A trapped atom with Weyl spin–orbit coupling

A spin-½ particle in three continuum dimensions has H = ½p² + ½r² + 0.75σ·p + ½σ·L, with Pauli matrices σ and ħ = m = 1. Enclose E, the second level of total angular momentum J = 3/2.

Bounds, including intermediate ones, are rounded outwards (lower ones down, upper ones up). Relative gaps and percentages come from the printed numbers.

The oscillator states (n, ℓ) in this sector have ℓ = 1 or 2, and energy 2n + ℓ + 3/2. On them σ·L = 1 and −3. The term in σ·p joins (n, 1) to (n, 2), with the squared element 0.5625(n + 5/2), and (n, 2) to (n + 1, 1), with 0.5625(n + 1). The sector is a chain with energies aᵢ and bonds bᵢ from i to i + 1:
i | n, ℓ | aᵢ | bᵢ²
0 | 0, 1 | 3 | 45/32
1 | 0, 2 | 2 | 0.5625
2 | 1, 1 | 5 | 63/32
3 | 1, 2 | 4 | 1.125
4 | 2, 1 | 7 | 81/32
5 | 2, 2 | 6 | 1.6875
6 | 3, 1 | 9 | 99/32
7 | 3, 2 | 8 | 2.25
8 | 4, 1 | 11 | 3.65625
9 | 4, 2 | 10 | 2.8125
10 | 5, 1 | 13 | 4.21875
11 | 5, 2 | 12 | 3.375

Cutting the chain gives upper bounds. For lower bounds, Cauchy–Schwarz trades each bond b of the tail for shifts −w and −b²/w of its two sites. If the tail then stays above ε, there are at most as many levels below ε as negative pivots dᵢ = aᵢ − ε − bᵢ²/dᵢ₊₁.

Keep 5 sites, with w alternating between 0.88 and 0.32 from b₄ on. Site 5 becomes 6 − 0.32 − (81/32)/0.88 ≥ 2.803, and site 6 becomes 9 − 0.88 − 1.6875/0.32 ≥ 2.846. Every two sites these rise by 1.4 and 0.24. At ε = 2.796:
  d₄ = 4.204 − 0.88 ≈ 3.324
  d₃ = 1.204 − 1.125/3.324 ≈ 0.865552
  d₂ = 2.204 − (63/32)/0.865552 ≈ −0.07056
  d₁ = −0.796 + 0.5625/0.07056 ≈ 7.176
  d₀ = 0.204 − (45/32)/7.176 ≈ 0.0080
With one negative pivot, E ≥ 2.796. The plain cut at ε = 2.842 has
  d₄ = 4.158
  d₃ = 1.158 − 1.125/4.158 ≈ 0.887437
  d₂ = 2.158 − (63/32)/0.887437 ≈ −0.06047
  d₁ = −0.842 + 0.5625/0.06047 ≈ 8.46
  d₀ = 0.158 − (45/32)/8.46 ≈ −0.0082
With two negative pivots, E ≤ 2.842.

Keep 10 sites, with w alternating between 0.29 and 0.48 from b₉ on. Site 10 becomes 13 − 0.48 − 2.8125/0.29 ≥ 2.82172413, and site 11 becomes 12 − 0.29 − 4.21875/0.48 ≥ 2.92093750. Every two sites these rise by 0.060 and 0.83. At ε = 2.79706811:
  d₉ = 7.20293189 − 0.29 ≈ 6.91293189
  d₈ = 8.20293189 − 3.65625/6.91293189 ≈ 7.6740318432
  d₇ = 5.20293189 − 2.25/7.6740318432 ≈ 4.90973529583
  d₆ = 6.20293189 − (99/32)/4.90973529583 ≈ 5.57280626945
  d₅ = 3.20293189 − 1.6875/5.57280626945 ≈ 2.90012215314
  d₄ = 4.20293189 − (81/32)/2.90012215314 ≈ 3.33012382664
  d₃ = 1.20293189 − 1.125/3.33012382664 ≈ 0.865106614255
  d₂ = 2.20293189 − (63/32)/0.865106614255 ≈ −0.07279917893
  d₁ = −0.79706811 + 0.5625/0.07279917893 ≈ 6.92966739
  d₀ = 0.20293189 − (45/32)/6.92966739 ≈ 0.000000072
With one negative pivot, E ≥ 2.79706811. The plain cut at ε = 2.79706823 has
  d₉ = 7.20293177
  d₈ = 8.20293177 − 3.65625/7.2029318 ≈ 7.69532596
  d₇ = 5.20293177 − 2.25/7.69532596 ≈ 4.910546495
  d₆ = 6.20293177 − (99/32)/4.910546495 ≈ 5.572910243
  d₅ = 3.20293177 − 1.6875/5.572910243 ≈ 2.900127683
  d₄ = 4.20293177 − (81/32)/2.900127683 ≈ 3.330125371
  d₃ = 1.20293177 − 1.125/3.330125371 ≈ 0.8651066509
  d₂ = 2.20293177 − (63/32)/0.8651066509 ≈ −0.0727992025
  d₁ = −0.79706823 + 0.5625/0.0727992025 ≈ 6.9296648
  d₀ = 0.20293177 − (45/32)/6.9296648 ≈ −0.00000012
With two negative pivots, E ≤ 2.79706823.

In exact arithmetic, with gaps relative to the oscillator energy 1:
sites | first w | lower | upper | relative gap | seconds
2 | 0.62 | 2.2 | 3.8 | 1.6 | 0.03
3 | 2.5 | 2.4 | 3.7 | 1.3 | 0.03
4 | 0.34 | 2.79 | 3.01 | 0.22 | 0.04
5 | 0.88 | 2.796 | 2.842 | 0.046 | 0.04
6 | 0.31 | 2.7969 | 2.8021 | 0.0052 | 0.04
8 | 0.3 | 2.797067 | 2.797104 | 3.7e-5 | 0.04
10 | 0.29 | 2.79706811 | 2.79706823 | 1.2e-7 | 0.04
12 | 0.29 | 2.79706811573 | 2.79706811591 | 1.8e-10 | 0.04

The eigenstate's weights on sites 0 to 9 are about 0.07458, 0.00218, 0.23181, 0.60980, 0.06186, 0.01862, 0.00101, 1.3e-4, 5.0e-6 and 3.8e-7 (uncertified). Second-order perturbation theory from site 0 gives 3 + (45/32)/1 ≈ 4.406, which is above the best upper bound by 161% of 1.

The lowest level at four values of J:
J | without σ·p | lower | upper
1/2 | 1.5 | 0.46371 | 0.46372
3/2 | 2 | 1.08787 | 1.08788
5/2 | 2.5 | 1.66161 | 1.66162
7/2 | 3 | 2.21015 | 2.21016
Of these, J = 1/2 is the lowest.